Supersymmetric fermions on a graph of six sites and seven bonds

Spinless fermions may not occupy both ends of a bond, and the bonds are 1–2, 2–3, 3–4, 3–5, 3–6, 4–6, 5–6. Pᵢ projects on the states with all neighbours of i empty, and H = Σᵢ λᵢ²Pᵢ + Σ λᵢλⱼ(Pᵢc†ᵢcⱼPⱼ + h.c.), the second sum over bonds. Find the lowest eigenvalue E₀, and the particle numbers N at which it occurs, for
  (a) λ = (1, 1, 1, 1, 1, 1)
  (b) λ = (2, 2, 3, 1, 1, 3)
  (c) λ = (2, 2, 1, 2, 2, 1)
  (d) λ = (3, 1, 3, 2, 3, 2)

(a) Q = Σ λᵢcᵢPᵢ has Q² = 0 and QQ† + Q†Q = H. So H ≥ 0, and Q pairs every state of positive energy with one of the other parity. Counting configurations by N gives Witten's index 1 − 6 + 8 − 2 = 1, so E₀ = 0. With kets listing the occupied sites, created in ascending order, Q|i⟩ = λᵢ|∅⟩ and
  Q|13⟩ = −|1⟩ + |3⟩; Q|14⟩ = −|1⟩ + |4⟩; Q|15⟩ = −|1⟩ + |5⟩; Q|16⟩ = −|1⟩ + |6⟩; Q|24⟩ = −|2⟩ + |4⟩; Q|25⟩ = −|2⟩ + |5⟩; Q|26⟩ = −|2⟩ + |6⟩; Q|45⟩ = −|4⟩ + |5⟩
  Q|145⟩ = |14⟩ − |15⟩ + |45⟩; Q|245⟩ = |24⟩ − |25⟩ + |45⟩
On N = 1 to 3, Q has the ranks 1, 5, 2, whatever the λ, as rescaling each ket by the product of its λᵢ shows. A sector has as many zero-energy states as configurations, minus the ranks of Q into it and out of it. At N = 2 the number of zero-energy states is 8 − 5 − 2 = 1, namely |14⟩ + |15⟩ − 2|16⟩ − |24⟩ − |25⟩ + 2|26⟩. On that state Q gives the coefficients −1 − 1 + 2 on |1⟩, 1 + 1 − 2 on |2⟩, 1 − 1 on |4⟩, 1 − 1 on |5⟩, −2 + 2 on |6⟩, and Q† gives 1 − 1 on |145⟩, −1 + 1 on |245⟩. All these sums vanish. So E₀ = 0, and it occurs only at N = 2.

(b) Now
  Q|13⟩ = −3|1⟩ + 2|3⟩; Q|14⟩ = −|1⟩ + 2|4⟩; Q|15⟩ = −|1⟩ + 2|5⟩; Q|16⟩ = −3|1⟩ + 2|6⟩; Q|24⟩ = −|2⟩ + 2|4⟩; Q|25⟩ = −|2⟩ + 2|5⟩; Q|26⟩ = −3|2⟩ + 2|6⟩; Q|45⟩ = −|4⟩ + |5⟩
  Q|145⟩ = |14⟩ − |15⟩ + 2|45⟩; Q|245⟩ = |24⟩ − |25⟩ + 2|45⟩
On N = 1 to 3, Q has the ranks 1, 5, 2. At N = 2 the number of zero-energy states is 8 − 5 − 2 = 1, namely 3|14⟩ + 3|15⟩ − 2|16⟩ − 3|24⟩ − 3|25⟩ + 2|26⟩. On that state Q gives the coefficients −3 − 3 + 6 on |1⟩, 3 + 3 − 6 on |2⟩, 6 − 6 on |4⟩, 6 − 6 on |5⟩, −4 + 4 on |6⟩, and Q† gives 3 − 3 on |145⟩, −3 + 3 on |245⟩. All these sums vanish. So E₀ = 0, and it occurs only at N = 2.

(c) Now
  Q|13⟩ = −|1⟩ + 2|3⟩; Q|14⟩ = −2|1⟩ + 2|4⟩; Q|15⟩ = −2|1⟩ + 2|5⟩; Q|16⟩ = −|1⟩ + 2|6⟩; Q|24⟩ = −2|2⟩ + 2|4⟩; Q|25⟩ = −2|2⟩ + 2|5⟩; Q|26⟩ = −|2⟩ + 2|6⟩; Q|45⟩ = −2|4⟩ + 2|5⟩
  Q|145⟩ = 2|14⟩ − 2|15⟩ + 2|45⟩; Q|245⟩ = 2|24⟩ − 2|25⟩ + 2|45⟩
On N = 1 to 3, Q has the ranks 1, 5, 2. At N = 2 the number of zero-energy states is 8 − 5 − 2 = 1, namely |14⟩ + |15⟩ − 4|16⟩ − |24⟩ − |25⟩ + 4|26⟩. On that state Q gives the coefficients −2 − 2 + 4 on |1⟩, 2 + 2 − 4 on |2⟩, 2 − 2 on |4⟩, 2 − 2 on |5⟩, −8 + 8 on |6⟩, and Q† gives 2 − 2 on |145⟩, −2 + 2 on |245⟩. All these sums vanish. So E₀ = 0, and it occurs only at N = 2.

(d) Now
  Q|13⟩ = −3|1⟩ + 3|3⟩; Q|14⟩ = −2|1⟩ + 3|4⟩; Q|15⟩ = −3|1⟩ + 3|5⟩; Q|16⟩ = −2|1⟩ + 3|6⟩; Q|24⟩ = −2|2⟩ + |4⟩; Q|25⟩ = −3|2⟩ + |5⟩; Q|26⟩ = −2|2⟩ + |6⟩; Q|45⟩ = −3|4⟩ + 2|5⟩
  Q|145⟩ = 3|14⟩ − 2|15⟩ + 3|45⟩; Q|245⟩ = 3|24⟩ − 2|25⟩ + |45⟩
On N = 1 to 3, Q has the ranks 1, 5, 2. At N = 2 the number of zero-energy states is 8 − 5 − 2 = 1, namely 4|14⟩ + 6|15⟩ − 13|16⟩ − 12|24⟩ − 18|25⟩ + 39|26⟩. On that state Q gives the coefficients −8 − 18 + 26 on |1⟩, 24 + 54 − 78 on |2⟩, 12 − 12 on |4⟩, 18 − 18 on |5⟩, −39 + 39 on |6⟩, and Q† gives 12 − 12 on |145⟩, −36 + 36 on |245⟩. All these sums vanish. So E₀ = 0, and it occurs only at N = 2.